The mixture A₃B₂C₂ in a two-dimensional trap, with Coulomb forces

Three bosons A of mass 3, two bosons B of mass 1 and two bosons C of mass 1 move in ℝ², each with p²/2m + ½mx² (ħ = ω = 1). A pair at distance r has V = 2.25/r for AA, V = 1.5/r for AB, V = 0.75/r for AC, V = 1/r for BB, V = 0.5/r for BC and V = 0.25/r for CC. E is the ground-state energy.

Bounds, including those on the pairs' levels, are rounded outwards (lower ones down, upper ones up). The gap and its percentage come from the printed numbers.

The total mass is 9 + 2 + 2 = 13. Post's identity makes H − 1 a sum of pair terms ½wp² + ½kr² + V, with k = mm′/13 and w = (m + m′)²/(13mm′). Bazley's projection certifies their levels.
pair | number | k | w | √(wk) | first order | level ≥
AA | 3 | 9/13 | 4/13 | 0.4615 | 0.4615 + 4.8843 | 2.6736
AB | 6 | 3/13 | 16/39 | 0.3077 | 0.3077 + 2.3025 | 1.4680
AC | 6 | 3/13 | 16/39 | 0.3077 | 0.3077 + 1.1512 | 1.0183
BB | 1 | 1/13 | 4/13 | 0.1538 | 0.1538 + 1.2533 | 0.7693
BC | 4 | 1/13 | 4/13 | 0.1538 | 0.1538 + 0.6267 | 0.5316
CC | 1 | 1/13 | 4/13 | 0.1538 | 0.1538 + 0.3133 | 0.3797
So E ≥ 1 + 3 × 2.6736 + 6 × 1.4680 + 6 × 1.0183 + 0.7693 + 4 × 0.5316 + 0.3797 = 27.2140.

The internal kinetic energy of A₃, B₂ and C₂ can be reshared, since any normalized mix of pᵢ − P/N, pⱼ − P′/N′ and two species' relative momentum is conjugate to r, with P and P′ their total momenta. A share s from N bosons of total mass M gives like pairs w = 4s/M, and n unlike pairs √w = Σ√(s(N − 1)²/Mn) + √((M + M′)²/13MM′n). A gives 0.71 (was 9/13) to AA, 0.15 (was 2/13) to AB and 0.14 (was 2/13) to AC; B gives 0.69 (was 9/13) to AB, 0.16 (was 2/13) to BB and 0.15 (was 2/13) to BC; C gives 0.7 (was 9/13) to AC, 0.16 (was 2/13) to BC and 0.14 (was 2/13) to CC (0.72 s to optimize).
pair | w, rounded down | √(wk) | first order | level ≥
AA | 0.71 × 4/9 ≥ 0.31555 | 0.4674 | 0.4674 + 4.8536 | 2.6786
AB | [√(0.15 × 2/27) + √(0.69 × 1/12) + √(121/1404)]² ≥ 0.40802 | 0.3069 | 0.3069 + 2.3056 | 1.4673
AC | [√(0.14 × 2/27) + √(0.7 × 1/12) + √(121/1404)]² ≥ 0.40567 | 0.3060 | 0.3060 + 1.1545 | 1.0169
BB | 0.16 × 2 ≥ 0.32000 | 0.1569 | 0.1569 + 1.2411 | 0.7718
BC | [√(0.15 × 1/8) + √(0.16 × 1/8) + √(1/13)]² ≥ 0.30880 | 0.1541 | 0.1541 + 0.6261 | 0.5318
CC | 0.14 × 2 ≥ 0.28000 | 0.1468 | 0.1468 + 0.3208 | 0.3742
Now E ≥ 1 + 3 × 2.6786 + 6 × 1.4673 + 6 × 1.0169 + 0.7718 + 4 × 0.5318 + 0.3742 = 27.2142.

From above take exp(−½Σar²), with a = 0.1 for AA, 0.056 for AB, 0.096 for AC, 0.0068 for BB, 0.035 for BC and 0.049 for CC. A pair has ⟨r²⟩ = R and ⟨1/r⟩ = √(π/R), where R is its resistance in a network of conductances a. Modes within A have stiffness 3 × 0.1 + 2 × 0.056 + 2 × 0.096 = 0.604, within B have stiffness 3 × 0.056 + 2 × 0.0068 + 2 × 0.035 = 0.2516 and within C have stiffness 3 × 0.096 + 2 × 0.035 + 2 × 0.049 = 0.456. Energies are rounded up.
pair | R | (1/2)a(1/m + 1/m′) | (1/2)kR | ⟨V⟩ | all such pairs
AA | 2/0.604 ≈ 3.3113 | 0.0334 | 1.1463 | 2.1916 | 10.1139
AB | (2/3)/0.604 + (1/2)/0.2516 + 1/0.4486 ≈ 5.320 | 0.0374 | 0.6139 | 1.1527 | 10.8240
AC | (2/3)/0.604 + (1/2)/0.456 + 1/0.6748 ≈ 3.682 | 0.0640 | 0.4249 | 0.6928 | 7.0902
BB | 2/0.2516 ≈ 7.949 | 0.0068 | 0.3058 | 0.6287 | 0.9413
BC | (1/2)/0.2516 + (1/2)/0.456 + 1/0.3522 ≈ 5.923 | 0.0350 | 0.2279 | 0.3642 | 2.5084
CC | 2/0.456 ≈ 4.386 | 0.0490 | 0.1687 | 0.2116 | 0.4293
With the centre of mass, E ≤ 32.9071.

So 27.2142 ≤ E ≤ 32.9071. The gap 5.6929 is 29% of the trial state's Σ|⟨V⟩| = 19.9, and resharing gained little. Gaussians of the unrounded widths overshoot the reshared levels by totals of 2.1209 for AA, 2.0259 for AB, 0.9353 for AC, 0.1828 for BB, 0.3455 for BC and 0.0380 for CC, leaving 0.0445 for the trial state's extra kinetic energy and rounding.

Scaling every V gives:
V for AB | A's share to AB | Post | reshared | upper
0.3/r | 0.15 | 13.088 | 13.088 | 13.833
6/r | 0.15 | 59.392 | 59.391 | 79.370